Choosing moments to bound the energy of a 12-site piece of the triangular lattice in the Hubbard model

The sites, with one orbital each, lie on a triangular grid:

 1   2   3   4
   5       6   7   8
         9  10  11
                  12

The 18 nearest-neighbour bonds are 1–2–3–4, 6–7–8, 9–10–11–12, 1–5, 2–5, 3–6, 4–6, 4–7, 6–9, 6–10, 7–10, 7–11 and 8–11. The Hamiltonian is H = −t Σ hᵢⱼ + U Σ nᵢ↑nᵢ↓, where hᵢⱼ = Σσ (c†ᵢσ cⱼσ + h.c.) hops along a bond. Here t = 1 and U = 4, so energies are in units of t.

E₀ is the lowest energy of this finite lattice model with 10 electrons. Which of nine families of constraints raise a lower bound on it most cheaply?

Bounds are rounded outwards (lower ones down, upper ones up). Unless stated otherwise, gaps and percentages come from the printed numbers.

The one-electron levels are −3.654, −2.243, −1.678, −0.966, −0.312, 0.309, 0.675, 1, 1.383, 1.420, 1.948 and 2.119, so 10 free electrons close a shell below a gap of 0.621, at a total of −17.71. With the interaction, the best determinant found, which breaks spin symmetry with |n↑ − n↓| up to 0.87, gives E₀ ≤ −10.119, and a Lanczos vector of spin 0 over 627,264 determinants gives E₀ ≤ −11.764. Their difference, 1.645, serves as the correlation energy.

A ground state makes the matrix ⟨A†B⟩ positive semidefinite for A, B in any list of operators, and has ⟨A†(Σnᵢ − 10)⟩ = 0, so the least ⟨H⟩ under these conditions is a lower bound. The first list has 1, cᵢσ, nᵢ, nᵢ↑nᵢ↓, cᵢ↑cᵢ↓, the spins Sᵢ and their adjoints. Averaging over spin rotations and the symmetry (1↔5) leaves 413 unknown moments, and the bound is −17.634. No state has the optimal moments found. They make site 11 empty, single and double with probabilities p₀ = 0.000, p₁ = 1.000 and p₂ = 0.000, for which Cauchy–Schwarz limits √(⟨h₇,₁₁⟩² + ⟨h₈,₁₁⟩² + ⟨h₁₀,₁₁⟩² + ⟨h₁₁,₁₂⟩²) to √(8p₁)(√p₀ + √p₂) = 0.00, yet they have √(0.581² + 0.852² + 0.657² + 1.516²) = 1.95.

At site 2 the equations of motion are
  [c₂↑, H] = −c₁↑ − c₃↑ − c₅↑ + 4n₂↓c₂↑,
  [n₂↓c₂↑, H] = 4n₂↓c₂↑ − (n₂↓c₁↑ − S⁻₂c₁↓ + c†₁↓c₂↑c₂↓) − (n₂↓c₃↑ − S⁻₂c₃↓ + c†₃↓c₂↑c₂↓) − (n₂↓c₅↑ − S⁻₂c₅↓ + c†₅↓c₂↑c₂↓).
They suggest some of these nine candidates, each taken together with adjoints, spin-rotated images and i ↔ j:
- Hubbard operators: nᵢ↓cᵢ↑ on the 12 sites
- bond hops: c†ᵢσ cⱼσ′ on the 18 bonds
- spin-dressed electrons: Sᶻᵢcⱼ↑ + S⁻ᵢcⱼ↓ on the 18 bonds
- pair-dressed holes: c†ⱼ↓cᵢ↑cᵢ↓ on the 18 bonds
- spin-3/2 operators: S⁺ᵢcⱼ↓ on the 18 bonds
- electron triples: cᵢ↑cᵢ↓cⱼ↑ on the 18 bonds
- distant spin dressings: Sᶻᵢcₖ↑ + S⁻ᵢcₖ↓ on the 19 pairs i, k two bonds apart
- distant hops: c†ᵢσ cₖσ′ on the 19 pairs i, k two bonds apart
- three-site density matrices: ρ ⪰ 0 on the 31 connected triples

Each round tries every candidate left. The table gives the share of the remaining gap that it closes, and in brackets the moments that it adds. Of those that close at least 2% and a third of the round's largest share, the best per added moment is kept. A row ends when its family is kept, and too large means over 3500 moments. Nothing tried in round 4 reaches 2%, so we stop there. Figures for sets whose bounds aren't printed use unrounded values.

candidate | round 1 | round 2 | round 3 | round 4
Hubbard operators | 79% (167)
bond hops | 69% (923) | 13% (890) | 5% (781) | 1% (781)
spin-dressed electrons | 0% (825) | 59% (1036)
pair-dressed holes | 42% (766) | 7% (1033) | 12% (1708) | too large
spin-3/2 operators | 0% (640) | 0% (606) | 8% (326)
electron triples | 0% (660) | 0% (626) | <0.1% (583) | <0.1% (583)
distant spin dressings | 0% (948) | 29% (1196) | too large | too large
distant hops | 1% (1057) | 0% (1021) | 5% (911) | 0.5% (911)
three-site density matrices | 61% (2118) | 29% (2014) | 21% (1662) | too large

round | added | moments | largest block | seconds for the kept set | E₀ ≥ | gap/correlation energy
1 | Hubbard operators | 580 | 22 | 0.2 | −12.983 | 74%
2 | spin-dressed electrons | 1616 | 55 | 1.7 | −12.263 | 30%
3 | spin-3/2 operators | 1942 | 55 | 3.5 | −12.224 | 28%

The spin-dressed electrons work together with the Hubbard operators: they raise the bound by under 0.001 in round 1, but by 0.720 in round 2. Once the Hubbard operators are in, the gain from bond hops falls from 4.030 to 0.153. Leaving one family out of the final set multiplies its gap by 13 (Hubbard operators), 2.7 (spin-dressed electrons) and 1.08 (spin-3/2 operators).

Here are some uncertified moments of the optima found, beside the symmetry-averaged trial state's. Spin correlations are left out where the energy needn't fix them yet.

moment | round 1 | round 2 | round 3 | trial state
⟨n₁⟩ | 0.799 | 0.768 | 0.774 | 0.764
⟨n₂⟩ | 0.813 | 0.782 | 0.786 | 0.763
⟨n₃⟩ | 0.842 | 0.885 | 0.887 | 0.887
⟨n₄⟩ | 0.856 | 0.827 | 0.828 | 0.818
⟨n₆⟩ | 0.763 | 0.749 | 0.751 | 0.740
⟨n₁↑n₁↓⟩ | 0.054 | 0.053 | 0.054 | 0.056
⟨n₂↑n₂↓⟩ | 0.064 | 0.067 | 0.068 | 0.072
⟨n₃↑n₃↓⟩ | 0.050 | 0.080 | 0.081 | 0.095
⟨n₄↑n₄↓⟩ | 0.059 | 0.067 | 0.068 | 0.081
⟨n₆↑n₆↓⟩ | 0.072 | 0.075 | 0.076 | 0.082
⟨h₁₂⟩ | 0.993 | 0.962 | 0.953 | 0.966
⟨h₁₅⟩ | 1.260 | 1.268 | 1.268 | 1.294
⟨h₂₃⟩ | 0.858 | 0.853 | 0.861 | 0.830
⟨h₃₄⟩ | 0.979 | 0.967 | 0.966 | 1.028
⟨h₃₆⟩ | 0.749 | 0.705 | 0.702 | 0.686
⟨S₁·S₂⟩ | – | −0.145 | −0.138 | −0.134
⟨S₁·S₅⟩ | – | −0.339 | −0.336 | −0.334
⟨S₂·S₃⟩ | – | −0.116 | −0.119 | −0.109
⟨S₃·S₄⟩ | – | −0.224 | −0.216 | −0.217

The mean occupations per one-electron orbital, each rounded on its own, are:

level | round 1 | round 2 | round 3 | trial state
−3.654 | 1.967 | 1.920 | 1.921 | 1.919
−2.243 | 1.923 | 1.873 | 1.872 | 1.868
−1.678 | 1.861 | 1.830 | 1.831 | 1.832
−0.966 | 1.671 | 1.744 | 1.749 | 1.781
−0.312 | 1.186 | 1.371 | 1.372 | 1.508
0.309 | 0.619 | 0.575 | 0.565 | 0.362
0.675 | 0.363 | 0.279 | 0.272 | 0.242
1.000 | 0.169 | 0.134 | 0.139 | 0.118
1.383 | 0.106 | 0.081 | 0.081 | 0.102
1.420 | 0.130 | 0.080 | 0.084 | 0.097
1.948 | 0.003 | 0.064 | 0.065 | 0.100
2.119 | 0.001 | 0.048 | 0.048 | 0.071

With the multipliers checked in interval arithmetic, the families kept give −12.224 ≤ E₀ ≤ −11.764. For other values of U, here is the bracket with the first list and Hubbard operators, and the share of it that one more family closes. Families that would need 1800 moments or more in the original model are left out.

U | −8 | −2 | 1 | 2 | 8 | 16
E₀ ≤ | −45.400 | −22.797 | −15.725 | −14.104 | −9.324 | −7.576
E₀ ≥ | −46.810 | −23.216 | −15.913 | −14.675 | −11.099 | −9.510
bond hops | 1% | 3% | 8% | 13% | 10% | 9%
spin-dressed electrons | 12% | 33% | 66% | 64% | 55% | 55%
pair-dressed holes | 16% | 18% | 19% | 11% | 5% | 4%
spin-3/2 operators | 0% | 0% | 0% | 0% | 0% | 0%
electron triples | 0% | 0% | 0% | 0% | 0% | 0%
distant spin dressings | 3% | 21% | 37% | 31% | 32% | 35%
distant hops | 0% | 0% | 0% | 0% | 0% | 0%